Band bottom of an orthorhombic array of quantum dots with space group Pbcn

A particle in the infinite continuum has H = −∇²/(4π²) + V. The cell is spanned by perpendicular vectors of lengths 1, 0.8 and 1.25. With centres in fractional coordinates, V = −15 in cubes of side 0.3 (parallel to the axes) centred at (0.2, 0.2, 0.7), (0.2, 0.8, 0.2), (0.3, 0.3, 0.2), (0.3, 0.7, 0.7), (0.7, 0.3, 0.3), (0.7, 0.7, 0.8), (0.8, 0.2, 0.8) and (0.8, 0.8, 0.3); and V = 0 elsewhere. Bound its least energy E₀.

Bounds are rounded outwards (lower ones down, upper ones up), and each term in a sum's upper bound is rounded up. Percentage widths come from the printed numbers.

The cubes fill f = 8×0.3³ ≈ 0.2160 of the cell. So ⟨V⟩ ≈ −3.240, its variance is σ² ≈ 38.102, and −15 ≤ E₀ ≤ −3.24. Wave vectors are listed in the reciprocal basis, so exp(2πi G·r) is periodic for integers G = (h, j, l), and |G|² = h² + 1.5625j² + 0.64l². The ground state is periodic, and every wave but the constant has kinetic energy t = |G|² ≥ 0.64. Temple's bound fails, since 0.64 − 15 doesn't exceed ⟨V⟩. Capping all those t at 0.64 lowers H to 0.64 + V minus 0.64 times the projector on the constant. So E is a lower bound if 0.64 + V − E is positive, with harmonic mean at least 0.64. At E = −14.51 that mean is 1/(0.216/0.15 + 0.784/15.15) ≈ 0.670.

The Fourier coefficients are V(G) = V f F S, where F is the product of sin x/x at x = π × side × each Cartesian component of G, and S is the mean of exp(−2πi G·r) over the centres. Let w sum |V(G)|² over a set of equivalent G, so that by Parseval the w total σ². Among the first shells, it vanishes for (0, 0, 1), (1, 0, 0), (0, 1, 0), (1, 0, 1) and (0, 1, 1). Off the constant, H ≥ t − 15, so by the Schur complement any E below −14.36 with Σ w/(t − 15 − E) ≤ ⟨V⟩ − E is a lower bound. Try E = −14.94, with F and w calculated from unrounded values:

G | count | t | F | S | w | w/(t − 0.06) ≤
(0, 0, 2) | 2 | 2.56 | 0.662 | −0.809 | 6.019 | 2.408
(1, 1, 0) | 4 | 2.5625 | 0.673 | 0.095 | 0.174 | 0.070
(1, 1, 1) | 8 | 3.2025 | 0.611 | 0.280 | 2.451 | 0.780

The remaining 29.458, or 77% of σ², has t ≥ 3.56 and adds at most 8.417. The total, 11.675, is under ⟨V⟩ − E ≥ 11.699, so E₀ ≥ −14.94, which is worse than −14.51.

Now keep all waves below t = Λ, and write [g] for a function's matrix in them. Schur's bound subtracts ([V²] − [V]²)/(Λ − 15 − E) from [V]. Capping the kinetic energy at Λ replaces [V] by [1/(Λ + V − E)]⁻¹ − Λ + E, since a positive g is at least [1/g]⁻¹. Either way, E is a lower bound if t plus that matrix has no eigenvalue below E.

waves | Λ | Ritz (upper) | Schur | capped | width/(⟨V⟩ − E₀) | time
1 | 0.640 | −3.24 | −17.11 | −14.51 | 165% | 5 ms
15 | 2.56 | −5.79 | −17.32 | −13.17 | 108% | 7 ms
51 | 5.56 | −8.11 | −15.65 | −11.81 | 54% | 13 ms
143 | 10.9 | −9.34 | −12.81 | −10.84 | 22% | 45 ms
413 | 21.0 | −9.95 | −10.64 | −10.41 | 6.7% | 0.4 s
987 | 38.6 | −10.08 | −10.29 | −10.24 | 2.3% | 3.1 s

So −10.24 ≤ E₀ ≤ −10.08. The table's percentages take ⟨V⟩ − E₀ as 6.84. From 143 waves on, the width falls about as Λ^−1.8. The Ritz state has kinetic energy 3.4, and 90% of its weight in the cubes, which fill 22%.

Second-order perturbation theory has Σw/t ≈ 2.351 + 0.068 + 0.765, plus at most 8.275. Its energy, in [−14.70, −6.42], isn't placed on either side of E₀ by these bounds.

At other strengths:

V scaled by | ⟨V⟩ | capped, one wave | E₀ from 413 waves
−1 | 3.24 | 0.13 | [0.92, 1.05]
0.25 | −0.81 | −3.27 | [−1.382, −1.325]
1 | −3.24 | −14.51 | [−10.41, −9.95]
4 | −12.96 | −59.50 | [−54.4, −52.9]